Closed-walk bounds for the Γ-matrix Kitaev model on a modulated ruby lattice, K = (3, 3, 2, 1)

Spins 3/2, each with five anticommuting Hermitian matrices Γ that square to 1, sit on an infinite ruby lattice with a periodic pattern of couplings. Its 2D cell has six sites (A1 to A4, B1, B2), and B2(1,0) is B2 shifted by (1,0) cells. Each cell's twelve bonds form four symmetry classes:
class 1, K₁ = 3: A1–B1, A2–B2(1,0), A3–B1(−1,0), A4–B2 (making three-site paths)
class 2, K₂ = 3: A1–A3, A2–A4 (making dimers)
class 3, K₃ = 2: A1–A2(0,−1), A3–A4(0,−1) (making dimers)
class 4, K₄ = 1: A1–B2, A2–B1, A3–B2, A4–B1 (making three-site paths)
A site uses a different Γ for each of its bonds in H = Σ K ΓᵢΓⱼ. Bound the ground-state energy per site, e, without assuming a flux sector.

Bounds are rounded outwards (lower ones down, upper ones up), and any percentage after “over” down. Gaps come from the printed bounds.

Kitaev's mapping turns H into free Majorana fermions with conserved bond signs uᵢⱼ = −uⱼᵢ = ±1. For the best signs, e = −⟨|ε|⟩/2, averaged over the eigenvalues ε of Mᵢⱼ = iKuᵢⱼ. Row sums show |ε| ≤ 9. The moments μₙ = ⟨εⁿ⟩ count closed walks, and odd loops cancel against their reverses. Let w₁, w₂, w₃, w₄, w₅ be the mean product of iu around these loops, from −1 (π flux) to 1:
w₁: A1–A3–A4(0,−1)–A2(0,−1), one square a cell
w₂: A1–B1–A4–B2, two squares a cell
w₃: A1–B1–A3(1,0)–A4(1,−1)–B2(1,−1)–A2(0,−1), one hexagon a cell
w₄: A1–A3–B2–A4–A2–B1, two hexagons a cell
w₅: A1–B2–A3–A4(0,−1)–B1(0,−1)–A2(0,−1), one hexagon a cell
With ΣK² = 23 at A1 and 20 at B1,
  μ₂ = 22
  μ₄ = 798 + 48w₁ + 24w₂
  μ₆ = 33668 + 4752w₁ + 2376w₂ + 648w₃ + 324w₄ + 8w₅
  μ₈ = 1534454 + 346464w₁ + 177936w₂ + 76032w₃ + 39744w₄ + 1088w₅ + 38400v
where −1 ≤ v ≤ 1 averages the 24 further loops a cell that 8 steps can trace.

Cauchy–Schwarz gives e ≥ −√μ₂/2 ≥ −2.3453. An even polynomial that touches t = |ε| from above at 3 and 6 uses more:
  32076 + 6075t² − 108t⁴ + t⁶ − 26244t = (t − 3)²(t − 6)²(99 + 18t + t²) ≥ 0.
Averaging gives 26244⟨|ε|⟩ ≤ 113210 − 432w₁ − 216w₂ + 648w₃ + 324w₄ + 8w₅, which is at most 114838, at w₁ = −1, w₂ = −1, w₃ = 1, w₄ = 1 and w₅ = 1. So e ≥ −57419/26244 > −2.1879.

For a trial sector, take u = 1 along each bond as listed, but −1 on A2–B2(1,0), A4–B2 and A1–A3, repeated in every cell. Then w₁ = −1, w₂ = −1, w₃ = 1, w₄ = 1 and w₅ = 1, and this sector has μ₄ = 726 and μ₆ = 27520. Hölder's inequality gives e ≤ −√(μ₂³/μ₄)/2 ≤ −1.9148, and polynomials under |ε| of degree 8, 12 and 60 give −2.0929, −2.1330 and −2.1583. An uncertified band sum is −2.1585.

Any even polynomial above |ε| on [0, 9] bounds e from below once every loop is given its worst flux. A linear program picks one of each degree, and Sturm's theorem checks it. The last two columns describe the uncertified optimum, and like the gap they use the loop relations.
degree | loop types | e ≥ | with loop relations | relative gap to −2.1583 | touches at t | w₁, w₂, w₃, w₄
2 | 0 | −2.3453 | −2.3453 | 8.7% | 4.7 | –
4 | 2 | −2.2704 | −2.2704 | 5.2% | 4.2, 9.0 | −1, −1
6 | 5 | −2.1857 | −2.1857 | 1.3% | 2.9, 6.3 | −1, −1, 1, 1
8 | 12 | −2.1837 | −2.1804 | 1.0% | 2.7, 6.2, 9.0 | −1, −1, 1, 1
10 | 36 | −2.1727 | −2.1657 | 0.34% | 2.2, 4.7, 6.6 | −0.96, −0.96, 1, 1
12 | 159 | −2.1727 | −2.1642 | 0.27% | 2.0, 4.3, 6.5, 9.0 | −1, −1, 1, 1
The 4326 loop relations at degree 12 are among the linear inequalities that follow when two loops' signs fix that of a third.

The best lower bound is the table's entry for degree 12 with loop relations, from a separate polynomial that isn't printed. So −2.1642 ≤ e ≤ −2.1583. At degree 12 with the loop relations, w₁ ≥ −0.73 would force e ≥ −2.1580, so over 86% of those squares have π flux; and w₂ ≥ −0.55 would force e ≥ −2.1581, so over 77% of those squares have π flux; and w₃ ≤ 0.7 would force e ≥ −2.1581, so over 85% of those hexagons have zero flux. Only w₁, w₂ and w₃ were tested in this way.